Is there a complete gap above band 1 of a square lattice with plane group p4?

An atom in the infinite continuum has H = −∇² + V with

V = 1.5 [cos(2x + y) + cos(x − 2y)] + 3 [cos(2x − y) + cos(x + 2y)].

Lengths are in units of a/2π and energies of (2πħ/a)²/2m, for a square of side a. Reciprocal vectors G = (h, j) have integer entries, and |G|² = h² + j². Bound Δ = min E₂(k) − max E₁(k), over the whole Brillouin zone of the primitive cell.

Bounds are rounded outwards (lower ones down, upper ones up), and squared distances are rounded up. Percentages and bounds on Δ come from the printed numbers, unless marked “before rounding” or “by slope”.

Term by term, V ≥ v = −(1.5×2 + 3×2) = −9. Treated as separate oscillators (uncertified), the wells give Δ ≈ 1.9.

well at (in units of π) | per primitive cell | V | curvatures κ | quanta √(2κ) | lowest level
(1, 1) | 1 | −9.00 | 22.5, 22.5 | 6.71, 6.71 | −2.29
(0.58, 0.11) | 4 | −5.74 | 10.3, 18.4 | 4.54, 6.07 | −0.44

Symmetry and time reversal leave 1/4 of the zone, a triangle with corners Γ = (0, 0), M = (1/2, 1/2) and M′ = (1/2, −1/2), where |k|² ≤ 1/2. Plane waves up to a cutoff give upper bounds. On the rest H(k) ≥ d(G) = (|G| − |k|max)² − 9. If every d exceeds −1.3, subtracting Σ V|G⟩⟨G|V/(d + 1.3) over them (Schur) gives a lower matrix, whose levels below −1.3 are lower bounds at every k. Where a coarse search puts the edges, the two matrices give:

G² up to | waves | least d | E₁ at M | E₂ at Γ
2 | 9 | (√4 − 0.707)² − 9 ≈ −7.3 | ≤ −0.68, no lower bound | ≤ −0.24, no lower bound
5 | 21 | (√8 − 0.707)² − 9 ≈ −4.5 | ≤ −2.05, no lower bound | ≤ −1.17, no lower bound
13 | 45 | (√16 − 0.707)² − 9 ≈ 1.8 | [−3.56, −2.81] | [−1.68, −1.50]
29 | 97 | (√32 − 0.707)² − 9 ≈ 15.5 | [−2.9993, −2.9905] | [−1.54176, −1.54089]
53 | 177 | (√58 − 0.707)² − 9 ≈ 38.7 | [−2.99596, −2.99592] | [−1.54135, −1.54134]

With 177 waves, the symmetry points and corners show that Δ ≤ −1.54 + 3 = 1.46:

k | levels for V = 0 | E₁ | E₂
Γ | 0, 1 (×4) | [−3.00, −2.99] | [−1.55, −1.54]
X = (1/2, 0) | 1/4 (×2) | [−3.00, −2.99] | [−1.49, −1.48]
M | 1/2 (×4) | [−3.00, −2.99] | [−1.41, −1.40]

In between, use that H(k) − |k|² is affine in k. Cut the domain into six cells and freeze the lowest state of each centre. Its energy is at least E₁ and convex in k, so the corners prove E₁ ≤ −2.92:

corners | top Ritz value there
Γ, (1/4, 1/4), (1/2, 0) | −2.92, −2.96, −2.92
Γ, (1/2, 0), (1/4, −1/4) | −2.92, −2.92, −2.96
(1/4, −1/4), (1/2, −1/4), M′ | −2.96, −2.98, −2.96
(1/4, −1/4), (1/2, 0), (1/2, −1/4) | −2.96, −2.96, −2.98
(1/4, 1/4), (1/2, 1/4), (1/2, 0) | −2.96, −2.98, −2.96
(1/4, 1/4), M, (1/2, 1/4) | −2.96, −2.96, −2.98

For E₂, cut the domain afresh, and in each cell add to the lower matrix a large multiple of the projector on the centre's lowest state. That has rank one, so the least eigenvalue μ is still at most E₂. For any point c, μ − |k − c|² is concave in k, so its least value at the corners bounds the whole cell. With rounded entries this gives E₂ ≥ −1.57:

corners | μ there | c | squared distance to c | least difference
Γ, (1/4, 0), (1/4, −1/4) | −1.55, −1.52, −1.50 | (0.07, −0.07) | 0.01, 0.04, 0.07 | −1.57
Γ, (1/4, 1/4), (1/4, 0) | −1.55, −1.50, −1.52 | (0.07, 0.07) | 0.01, 0.07, 0.04 | −1.57
(1/4, −1/4), (1/2, 0), M′ | −1.50, −1.49, −1.41 | (0.4, −0.17) | 0.03, 0.04, 0.12 | −1.53
(1/4, 0), (1/4, 1/4), (1/2, 0) | −1.52, −1.50, −1.49 | (0.31, 0.08) | 0.01, 0.04, 0.05 | −1.54
(1/4, 0), (1/2, 0), (1/4, −1/4) | −1.52, −1.49, −1.50 | (0.31, −0.08) | 0.01, 0.05, 0.04 | −1.54
(1/4, 1/4), M, (1/2, 0) | −1.50, −1.41, −1.49 | (0.4, 0.17) | 0.03, 0.12, 0.04 | −1.53

Conversely, E₁ ≥ −2.995960 at M′ and E₂ ≤ −1.541341 at Γ, so Δ ≤ 1.454619. The slack is the distance to that, as a share of its size. Now bisect the worst cell repeatedly, each half keeping its parent's bound if that is better. Here the corner values and distances aren't rounded. For comparison, the last column uses only that √(E + 9) has slope at most 1 in k, with at least as many cells.

cells | max E₁ ≤ | min E₂ ≥ | Δ ≥ | slack | time | Δ ≥, by slope
1 + 1 | −2.71 | −1.68 | 1.03 | 29% | 21 ms | −3.98
6 + 6 | −2.926 | −1.554 | 1.372 | 5.7% | 0.1 s | −1.21
24 + 24 | −2.978 | −1.542 | 1.436 | 1.3% | 0.6 s | 0.14
100 + 24 | −2.9919 | −1.5414 | 1.4505 | 0.28% | 1.1 s | 0.82
400 + 24 | −2.99525 | −1.54137 | 1.45388 | 0.051% | 2.9 s | 1.16
1600 + 24 | −2.995903 | −1.541367 | 1.454536 | 0.0057% | 11 s | 1.32

So 1.454536 ≤ Δ ≤ 1.454619, and the gap is complete. Before rounding, the cutoff's uncertainty in the two levels behind the upper bound makes up 48% of this interval. Discarding the cells whose bounds rule them out puts the minimum within 0.016 of Γ, up to symmetry. The oscillator estimate is about 1.3 times the gap.

The same proof at other depths gives:

V scaled by | max E₁ | min E₂ | Δ
0.25 | [0.24, 0.25] | [0.10, 0.11] | [−0.15, −0.13]
0.5 | [−0.54, −0.53] | [−0.28, −0.27] | [0.25, 0.27]
0.75 | [−1.67, −1.66] | [−0.88, −0.87] | [0.78, 0.80]
1 | [−2.995960, −2.995903] | [−1.541367, −1.541341] | [1.454536, 1.454619]

The gap opens between 0.25 and 0.5 times this depth.